Zero-energy scattering off a soft barrier

(a) In three dimensions H = −∇² + V (ħ²/2m = 1), with V = 36 − 12r for r < 1 and V = 0 beyond. The regular zero-energy solution with ℓ = 2 has the radial part r²(1 − a/r⁵) outside. Enclose a.
(b) As in (a), with V = 36 − 12r² in place of 36 − 12r.

Bounds are rounded outwards (lower ones down, upper ones up). Gaps and percentages come from the rounded numbers as printed.

(a) Write that part as r²f. Then f + Kf = 1, where K takes each rⁿ in Vf to ((n + 7)/5 − rⁿ⁺²)/((n + 2)(n + 7)). K is positive for the product (f, g) = (1/5)∫Vfg r⁶dr, and a = (1, (1 + K)⁻¹1). The Born terms are mₖ = (1, Kᵏ1).

m₀ = (1, 1) = 36/35 − 3/10 = 51/70. As K ≥ 0, a ≤ 51/70 < 0.7286.

K1 = 14/5 − 18r²/7 + r³/2, so m₁ = (1, K1) = 72/25 − 21/25 − 72/35 + 171/175 − 6/55 = 234/275. Schwinger's a ≥ 2(1, g) − (g, (1 + K)g) with constant g gives a ≥ m₀²/(m₀ + m₁) = (51/70)²/(6081/3850) = 9537/28378 > 0.3360.

m₂ = (K1, K1) = 1008/125 − 294/125 − 288/25 + 684/125 + 50088/13475 − 702/245 + 279/455 − 3/70 = 1902627/1751750. The same step on m₀ − a = (1, K(1 + K)⁻¹1) gives a ≤ m₀ − m₁²/(m₁ + m₂) = 51/70 − (234/275)²/(3393207/1751750) < 0.3548.

So 0.3360 ≤ a ≤ 0.3548, a gap of 5.4% of a itself. Numerically (uncertified) a ≈ 0.35002. On the same scale the lower bound misses it by 4.0%, and the upper bounds 0.7286 and 0.3548 by 108% and 1.4%. The partial sums of the Born series Σ(−1)ᵏmₖ are 0.729, −0.122 and 0.964, and it diverges, since its terms have begun to grow.

(b) m₀ = (1, 1) = 36/35 − 4/15 = 16/21. As K ≥ 0, a ≤ 16/21 < 0.7620.

K1 = 3 − 18r²/7 + r⁴/3, so m₁ = (1, K1) = 108/35 − 20/7 + 60/77 − 4/65 = 4736/5005. Schwinger's a ≥ 2(1, g) − (g, (1 + K)g) with constant g gives a ≥ m₀²/(m₀ + m₁) = (16/21)²/(3664/2145) = 11440/33663 > 0.3398.

m₂ = (K1, K1) = 324/35 − 516/35 + 24264/2695 − 8088/3185 + 172/525 − 4/255 = 548864/425425. The same step on m₀ − a = (1, K(1 + K)⁻¹1) gives a ≤ m₀ − m₁²/(m₁ + m₂) = 16/21 − (4736/5005)²/(951424/425425) < 0.3616.

So 0.3398 ≤ a ≤ 0.3616, a gap of 6.1% of a itself. Numerically (uncertified) a ≈ 0.35573. On the same scale the lower bound misses it by 4.5%, and the upper bounds 0.7620 and 0.3616 by 114% and 1.7%. The partial sums of the Born series Σ(−1)ᵏmₖ are 0.762, −0.184 and 1.11, and it diverges, since its terms have begun to grow.